Exactly solvable pieces for the SU(4) Heisenberg model on the trellis lattice with the diagonals of its squares, J = (2/3, 1/3, 1, 1/4)

SU(4) spins, each with four colours, sit on the infinite trellis lattice with the diagonals of its squares. Its 2D cell has two sites (A1, A2), and A1(1,0) is A1 shifted by (1,0) cells. Each cell's seven bonds form four symmetry classes:
class 1, J₁ = 2/3: A1–A1(1,0), A2–A2(1,0) (making chains)
class 2, J₂ = 1/3: A1–A2(0,−1), A1–A2(1,−1) (making chains)
class 3, J₃ = 1: A1–A2 (making dimers)
class 4, J₄ = 1/4: A1–A2(1,0), A1–A2(−1,0) (diagonals, making chains)
H = Σ J Pᵢⱼ counts each bond once, and Pᵢⱼ swaps two sites' colours. Bound the ground-state energy per site, e.

Decimal bounds are rounded outwards (lower ones down, upper ones up). Gaps and percentages come from the printed numbers.

Let pₖ be the mean of ⟨P⟩ over class k. The classes have 1, 1, 1/2 and 1 bonds per site, so e = (2/3)p₁ + (1/3)p₂ + (1/2)p₃ + (1/4)p₄. An operator inequality on a small piece, averaged over its symmetry copies, constrains p₁, p₂, p₃ and p₄ in any state. Minimizing e under such constraints gives a lower bound. A piece's sites are numbered as listed. The sum C of all swaps within a set equals Σ (column − row) over the boxes of its Young diagram, which has at most four rows, and subsets' diagrams combine by the Littlewood–Richardson rule. Diagrams are given by row lengths, in the order of the C terms.

Single bonds allow −1 ≤ p₁, p₂, p₃, p₄ ≤ 1, so e ≥ −7/4, with the optimum p = (−1, −1, −1, −1).

Stars.
(a) On the four-arm star {A1, A2, A1(1,0), A1(−1,0), A2(0,−1)}, P₁₂+P₁₃+P₁₄+P₁₅ = C(1…5) − C(2…5) has minimum −3, at [2,1³] [2,1,1] (C = −5, −2), and next −2, for example at [2,2,1] [2,2] (C = −2, 0). Its bonds 1–3, 1–4 (class 1), 1–5 (class 2) and 1–2 (class 3) give 2p₁ + p₂ + p₃ ≥ −3, which the last optimum's −4 violates.
(b) On the five-arm star {A1, A2, A1(1,0), A1(−1,0), A2(1,0), A2(−1,0)}, P₁₂+P₁₃+P₁₄+P₁₅+P₁₆ = C(1…6) − C(2…6) has minimum −3, at [2,2,1,1] [2,2,1] (C = −5, −2) and [3,1³] [3,1,1] (C = −3, 0), and next −2, for example at [3,2,1] [3,2] (C = 0, 2). Its bonds 1–3, 1–4 (class 1), 1–2 (class 3) and 1–5, 1–6 (class 4) give 2p₁ + p₃ + 2p₄ ≥ −3, which the last optimum's −5 violates.
(c) The five-arm star {A1, A2, A1(1,0), A1(−1,0), A2(0,−1), A2(1,−1)} has the levels of (b). Its bonds 1–3, 1–4 (class 1), 1–5, 1–6 (class 2) and 1–2 (class 3) give 2p₁ + 2p₂ + p₃ ≥ −3, which the last optimum's −5 violates.
By p₃ ≥ −1, (a), (b) and (c), e = (1/6)p₃ + (1/12)(2p₁ + p₂ + p₃) + (1/8)(2p₁ + p₃ + 2p₄) + (1/8)(2p₁ + 2p₂ + p₃) ≥ −1/6 − 1/4 − 3/8 − 3/8 = −7/6, now at p = (−1, 0, −1, 0).

Simplices gain nothing, as p = (−1, 0, −1, 0) still satisfies both inequalities kept for these pieces: p₁ + 2p₂ ≥ −3, from equal weights on the triangle {A1, A1(−1,0), A2(0,−1)}; and p₁ + p₃ + p₄ ≥ −3, from equal weights on the triangle {A1, A2, A2(1,0)}.

Complete multipartite pieces gain nothing, as p = (−1, 0, −1, 0) still satisfies all 6 inequalities kept for these pieces, which aren't listed here.

Pieces with weighted inner bonds.
(d) On the triangle {A1, A2, A1(1,0)}, 2(P₁₂+P₁₃) − P₂₃ = 2C(1…3) − 3C(2,3) has minimum −3, at [1³] [1,1] (C = −3, −1) and [2,1] [2] (C = 0, 1), and next 3, for example at [2,1] [1,1] (C = 0, −1). Its bonds 1–3 (class 1), 1–2 (class 3) and 2–3 (class 4), counted with their weights, give 2p₁ + 2p₃ − p₄ ≥ −3, which the last optimum's −4 violates.
The new optimum also rests on a piece of an earlier kind.
(e) On the seven-arm star {A1, A2, A1(1,0), A1(−1,0), A2(1,0), A2(−1,0), A2(0,−1), A2(1,−1)}, P₁₂+P₁₃+P₁₄+P₁₅+P₁₆+P₁₇+P₁₈ = C(1…8) − C(2…8) has minimum −3, at [3,2,2,1] [3,2,2] (C = −4, −1), [3,3,1,1] [3,3,1] (C = −2, 1), [4,2,1,1] [4,2,1] (C = 0, 3) and others, and next −2. Its bonds 1–3, 1–4 (class 1), 1–7, 1–8 (class 2), 1–2 (class 3) and 1–5, 1–6 (class 4) give 2p₁ + 2p₂ + p₃ + 2p₄ ≥ −3, which the last optimum's −3 just meets.
By p₃ ≥ −1, (b), (e) and (d), e = (1/36)p₃ + (1/36)(2p₁ + p₃ + 2p₄) + (1/6)(2p₁ + 2p₂ + p₃ + 2p₄) + (5/36)(2p₁ + 2p₃ − p₄) ≥ −1/36 − 1/12 − 1/2 − 5/12 = −37/36, now at p = (−2/3, 0, −1, −1/3).

Trial states give upper bounds.
A group of n sites, antisymmetrized in n colours, has P = −1 inside. Between groups of n and m sites with s colours in common, ⟨P⟩ = s/(nm).
Colour {A1, A2} with 1,2 and {A1(0,1), A2(0,1)} with 3,4, and repeat by (2,0) and (1,−1). Then p₁ = 0, p₂ = (2 × 0 + 2 × 1/2)/4 = 1/4, p₃ = −1 and p₄ = 0, so e ≤ −5/12 < −0.4166.
Colour {A1, A2, A1(1,0), A2(1,0)} with 1,2,3,4, and repeat by (2,0) and (1,−1). Then p₁ = (2 × (−1) + 2 × 1/4)/4 = −3/8, p₂ = 1/4, p₃ = −1 and p₄ = (2 × (−1) + 2 × 1/4)/4 = −3/8, so e ≤ −73/96 < −0.7604.
Random colours have e = 7/16, and the second state gains 115/96 on that.

Each row keeps the pieces above it, except in the last column. Gaps run from the exact fractions above to the −73/96 of the second state, relative to that gain.
pieces added | inequalities kept for these pieces (the strongest for each left side) | e ≥ | gap | e ≥ from these and single bonds
single bonds | 8 | −1.7500 | 83% | −1.7500
stars | 36 | −1.1667 | 34% | −1.1667
simplices | 2 | −1.1667 | 34% | −1.7500
complete multipartite pieces | 6 | −1.1667 | 34% | −1.5000
pieces with weighted inner bonds | 183 | −1.0278 | 22% | −1.3750
The last column also rests on:
  2p₂ + 2p₃ + 2p₄ ≥ −4, from equal weights on the complete bipartite graph of 2 + 3 sites {A1, A1(1,0), A2, A2(1,0), A2(1,−1)}
  −p₁ + 4p₂ ≥ −3, from weights 2 (1–2, 1–3) and −1 (2–3) on the triangle {A1, A2(0,−1), A2(1,−1)}
  6p₁ + 3p₃ − 2p₄ ≥ −7, from weights 3 (1–2, 1–3, 1–4) and −1 (2–3, 2–4) on the braced square {A1, A2, A1(1,0), A1(−1,0)}
  6p₁ − p₃ + 6p₄ ≥ −7, from weights 2 (1–3, 1–4, 1–5, 2–3, 2–4, 2–5) and −1 (1–2) on the 5-site piece {A1, A2, A1(1,0), A1(−1,0), A2(1,0)}
  −p₁ + 4p₂ + 4p₃ + 4p₄ ≥ −7, from weights 2 (1–3, 1–4, 1–5, 2–3, 2–4, 2–5) and −1 (1–2) on the 5-site piece {A1, A1(1,0), A2, A2(1,0), A2(1,−1)}
  for complete multipartite pieces, e = (2/3)p₁ + (1/12)p₂ + (1/4)p₃ + (1/8)(2p₂ + 2p₃ + 2p₄) ≥ −2/3 − 1/12 − 1/4 − 1/2 = −3/2
  for pieces with weighted inner bonds, e = (1/48)(−p₁ + 4p₂) + (3/32)(6p₁ + 3p₃ − 2p₄) + (1/32)(6p₁ − p₃ + 6p₄) + (1/16)(−p₁ + 4p₂ + 4p₃ + 4p₄) ≥ −1/16 − 21/32 − 7/32 − 7/16 = −11/8
Of the inequalities kept in all rows together, 215 aren't printed above, as no bound in the table needs them.

So −1.0278 ≤ e ≤ −0.7604. The second state leaves slack 0 in p₃ ≥ −1, 1/2 in (b), 1 in (e) and 5/8 in (d). Multiplied by 1/36, 1/36, 1/6 and 5/36, that is 0%, 5.2%, 62.3% and 32.5% of the gap of 77/288. With e ≤ −73/96, single bonds and the lettered inequalities force p₁ ≤ 0.175; p₂ ≤ 0.803; p₃ ≤ 0.219; −0.975 ≤ p₄ ≤ 0.575.

Varying J₁ alone also uses:
  4p₁ + 4p₄ ≥ −4, from equal weights on the complete bipartite graph of 2 + 4 sites {A1, A2, A1(1,0), A1(−1,0), A2(1,0), A2(−1,0)}
  −p₁ + 4p₂ ≥ −3, as above
  6p₁ + 3p₃ − 2p₄ ≥ −7, as above
  −p₁ + 4p₂ + 4p₃ + 4p₄ ≥ −7, as above
The bound is then a broken line:
J₁ | optimal p | e ≥
0 to 1/3 | (−1/5, −4/5, −1, 0) | −23/30 − (1/5)J₁
1/3 to 1/2 | (−1/2, −1/2, −1, 0) | −2/3 − (1/2)J₁
1/2 to 3/4 | (−2/3, 0, −1, −1/3) | −7/12 − (2/3)J₁
3/4 to 41/36 | (−6/7, −1/7, −5/7, −1/7) | −37/84 − (6/7)J₁
41/36 to 2 | (−1, −1/3, −1/3, 0) | −5/18 − J₁